Lower bounds from spin-reflection positivity for a complete bipartite graph of 4 and 4 sites in the attractive Hubbard model

The eight sites have one orbital each, and the 16 bonds are 4–5, 1–5, 1–6, 1–7, 1–8, 2–5, 2–6, 2–7, 2–8, 3–5, 3–6, 3–7, 3–8, 4–6, 4–7 and 4–8. The Hamiltonian is H = −t Σ hᵢⱼ + Σ εᵢnᵢ + U Σ nᵢ↑nᵢ↓, where hᵢⱼ = Σσ (c†ᵢσ cⱼσ + h.c.) hops along a bond. Here t = 1 and U = −6, so energies are in units of t. The site energy εᵢ is 2 on sites 5, 6, 7 and 8, and 0 elsewhere.

E(N) is the lowest energy of this finite lattice model with N electrons. We certify E(6) and its even neighbours.

Bounds are rounded outwards (lower ones down, upper ones up), unless marked ≈. Differences and percentages come from the printed numbers.

Every multiplet of 6 electrons has a state with three of each spin. Its amplitudes form a 56×56 matrix W, indexed by the up and down occupations a and b. H acts as L(W) = TW + WT + D∘W, where T is the one-body operator for three spinless fermions, ∘ multiplies entries and D(a, b) = −6a·b. So D is minus a Gram matrix.

Replacing a Hermitian W by |W| can't raise that term and changes no other, so some lowest state has W₀ ⪰ 0 (Lieb). If W ≻ 0 and L(W) ⪰ eW, then E(6) tr(W₀W) = tr(W₀L(W)) ≥ e tr(W₀W). This matrix form of Barta's bound needs only 56×56 factorizations for 3,136 amplitudes. The one-electron levels are −3.123, 0 (three times), 2 (three times) and 5.123. W = 1 has L(W) = 2T − 18, so the lowest three give e ≈ 2×(−3.123) − 18 = −24.246. The best determinant found gives −20.79594 and a converged Lanczos vector −21.08484. Errors below are measured from the latter, as shares of the correlation energy between the two, 0.28890.

The matrix exp(−βT) is a number-projected BCS state, and multiplying its entries by exp(−gD), a Gutzwiller factor, keeps it positive. With tr W² = 1 and δ = 10⁻⁷ added to the diagonal, the largest e and the Rayleigh quotient bracket E(6) (a dash is below −100):

β | g = 0 | g = 0.05 | g = 0.1 | g = 0.2 | g = 0.3
0.15 | [−22.1, −16.7] | [−22.4, −16.1] | [−22.8, −15.5] | [−23.4, −14.6] | [−23.8, −14.0]
0.3 | [−27.5, −18.4] | [−21.73, −18.3] | [−21.94, −17.9] | [−23.0, −16.7] | [−23.7, −15.8]
0.4 | [−44, −18.8] | [−22.3, −19.1] | [−21.61, −18.9] | [−22.8, −17.8] | [−23.7, −16.8]
0.7 | [–, −19.3] | [−26.9, −20.20] | [−22.5, −20.38] | [−22.7, −19.6] | [−24.0, −18.5]
1.5 | [–, −19.7] | [−34, −20.62] | [−25.0, −20.96] | [−22.6, −20.47] | [−24.5, −19.5]
3 | [–, −19.7] | [−42, −20.61] | [−39, −20.97] | [−48, −20.55] | [−55, −19.6]

The best lower bound here, at β = 0.4 and g = 0.1, errs by 182%, and the best upper bound, at β = 3 and g = 0.1, by 40%. The latter state's own lower bound is worse than that of W = 1. Lanczos vectors grown from W = 1 needn't be positive, so δ is tuned for their lower bounds.

steps | least eigenvalue of W | δ | E(6) ≥ | error | E(6) ≤ | error
4 | −0.06 | 0.3 | −22.15 | 369% | −20.090 | 344%
8 | 4×10⁻⁵ | 0.003 | −21.105 | 7.0% | −21.08467 | 0.059%

After 15 Lanczos steps, W's eigenvalues begin 0.553, 0.553, 0.553, 0.268 and 0.029. With δ = 10⁻⁷ it proves −21.08485 ≤ E(6) ≤ −21.08484, in <0.01 s. Other sectors go the same way.

N | size of W | free electrons | E(N) ≥ | E(N) ≤ | E(N) − E(N − 2)
2 | 8 | −6.246 | −8.0909 | −8.0908 | –
4 | 28 | −6.246 | −14.6635 | −14.6634 | [−6.5727, −6.5725]
6 | 56 | −6.246 | −21.0849 | −21.0848 | [−6.4215, −6.4213]
8 | 70 | −6.246 | −27.4284 | −27.4283 | [−6.3436, −6.3434]
10 | 56 | −2.246 | −29.0849 | −29.0848 | [−1.6566, −1.6564]

So at N = 6 the next pair costs 0.0777 to 0.0781 more than the last, against 0.000 for free electrons.